Hydrogen in a three-quarter ball with a harmonic potential: hypervirial bounds

In atomic units, H = −½∇² − 1/r + 0.03125r² acts in the 3D continuum region r < 2, 0 < φ < 3π/2, with ψ = 0 at r = 2 and ψ = 0 on the flat part of the boundary. The wave function is regular at r = 0. Use moments of the density to locate E, the second level with the angular factor (sin θ)^(2/3) sin(2φ/3), and its force on the wall at r = R = 2, meaning −∂E/∂R at fixed potential. Levels are counted within that sector.

Bounds, including intermediate ones, are rounded outwards (lower ones down, upper ones up). Gaps come from the printed numbers.

With r = 2x and e = 8E, u = r × (radial function) obeys −u″ + Qu = eu, where Q = (10/9)/x² − 4/x + x². Let ∫u² dx = 1 and w = u′(1)². For g(0) = 0, the commutator with g∂ + ∂g gives ⟨Dg⟩ = g(1)w, where Dg = ½g‴ + 2(e − Q)g′ − Q′g. So
  g = x: w = 2e + 4⟨1/x⟩ − 4⟨x²⟩
  g = x²: w = 4e⟨x⟩ − (20/9)⟨1/x⟩ + 12 − 6⟨x³⟩
  g = x³: w = 6e⟨x²⟩ − 13/9 + 20⟨x⟩ − 8⟨x⁴⟩
  g = x⁴: w = 8e⟨x³⟩ + (16/3)⟨x⟩ + 28⟨x²⟩ − 10⟨x⁵⟩
  g = x⁵: w = 10e⟨x⁴⟩ + (190/9)⟨x²⟩ + 36⟨x³⟩ − 12⟨x⁶⟩
  g = x⁶: w = 12e⟨x⁵⟩ + (440/9)⟨x³⟩ + 44⟨x⁴⟩ − 14⟨x⁷⟩
  g = x⁷: w = 14e⟨x⁶⟩ + (275/3)⟨x⁴⟩ + 52⟨x⁵⟩ − 16⟨x⁸⟩
  g = x⁸: w = 16e⟨x⁷⟩ + (1372/9)⟨x⁵⟩ + 60⟨x⁶⟩ − 18⟨x⁹⟩
If Dg > 0 inside and g(1) ≤ 0, the two sides have opposite signs, so no level has that e. Dg is linear in e, so checking two energies excludes all between. The windows below are placed knowing the levels, from local-energy bounds.

g = x + x² − 111x³ + 487x⁴ − 810x⁵ + 591x⁶ − 159x⁷ has g(1) = 0 and
  x·Dg = e(2x + 4x² − 666x³ + 3896x⁴ − 8100x⁵ + 7092x⁶ − 2226x⁷) + 16/9 + (517/3)x + (1132/3)x² − 3468x³ − (818/3)x⁴ + 12317x⁵ − 13138x⁶ + 9720x⁷ − 8274x⁸ + 2544x⁹.
At e = 17 that is 16/9 + (619/3)x + (1336/3)x² − 14790x³ + (197878/3)x⁴ − 125383x⁵ + 107426x⁶ − 28122x⁷ − 8274x⁸ + 2544x⁹, which stays above 0.74 on 0 < x < 1, coming closest near x = 0.64.
At e = 24 that is 16/9 + (661/3)x + (1420/3)x² − 19452x³ + (279694/3)x⁴ − 182083x⁵ + 157070x⁶ − 43704x⁷ − 8274x⁸ + 2544x⁹, which stays above 0.72 on 0 < x < 1, coming closest near x = 0.74.
This excludes 17 ≤ e ≤ 24.

g = x − 7x² + 89x³ − 890x⁴ + 3620x⁵ − 7155x⁶ + 7425x⁷ − 3910x⁸ + 827x⁹ has g(1) = 0 and
  x·Dg = e(2x − 28x² + 534x³ − 7120x⁴ + 36200x⁵ − 85860x⁶ + 103950x⁷ − 62560x⁸ + 14886x⁹) + 176/9 − (1913/9)x − (8900/3)x² + (463484/9)x³ − 219438x⁴ + 365093x⁵ − (1809520/9)x⁶ − (759044/9)x⁷ + 156406x⁸ − 118800x⁹ + 70380x¹⁰ − 16540x¹¹.
At e = 26 that is 176/9 − (1445/9)x − (11084/3)x² + (588440/9)x³ − 404558x⁴ + 1306293x⁵ − (21900760/9)x⁶ + (23565256/9)x⁷ − 1470154x⁸ + 268236x⁹ + 70380x¹⁰ − 16540x¹¹, which stays above 0.3 on 0 < x < 1, coming closest near x = 0.54.
At e = 36 that is 176/9 − (1265/9)x − (11924/3)x² + (636500/9)x³ − 475758x⁴ + 1668293x⁵ − (29628160/9)x⁶ + (32920756/9)x⁷ − 2095754x⁸ + 417096x⁹ + 70380x¹⁰ − 16540x¹¹, which stays above 0.57 on 0 < x < 1, coming closest near x = 0.29.
This excludes 26 ≤ e ≤ 36.

Local-energy bounds show that the second level is the only one between e = 36 and 70, with the next Δ ≈ 54.6 higher. For each degree of g, linear programs extend chains of excluded windows inwards from those two values until the steps become small, each aimed part of the way to the known level and checked exactly. On what is left, any g with g(1) = 1 puts w between the extremes of Dg.
degree | new windows | e ≥ | e ≤ | gap/Δ | w ≥ | w ≤ | seconds
4 | 0 | 36 | 70 | 0.62 | – | – | 0.05
6 | 0 | 36 | 70 | 0.62 | – | – | 0.07
8 | 0 | 36 | 70 | 0.62 | – | – | 0.09
10 | 3 | 39 | 70 | 0.57 | – | – | 0.2
12 | 15 | 41.8 | 43.7 | 0.035 | 92.7 | 96.4 | 0.6
14 | 13 | 42.64 | 42.83 | 0.0035 | 94.36 | 94.73 | 0.7
16 | 12 | 42.704 | 42.716 | 2.2e-4 | 94.481 | 94.504 | 0.9
The best of these give 5.3380 ≤ E ≤ 5.3395, and the force w/(2R³) = w/16 lies between 5.9050 and 5.9065.

The eigenfunction has e ≈ 42.71, ⟨1/x⟩ ≈ 2.608, ⟨x⟩ ≈ 0.5254 and ⟨x²⟩ ≈ 0.3392 (uncertified), so the first relation reads w ≈ 85.42 + 10.43 − 1.36 ≈ 94.5.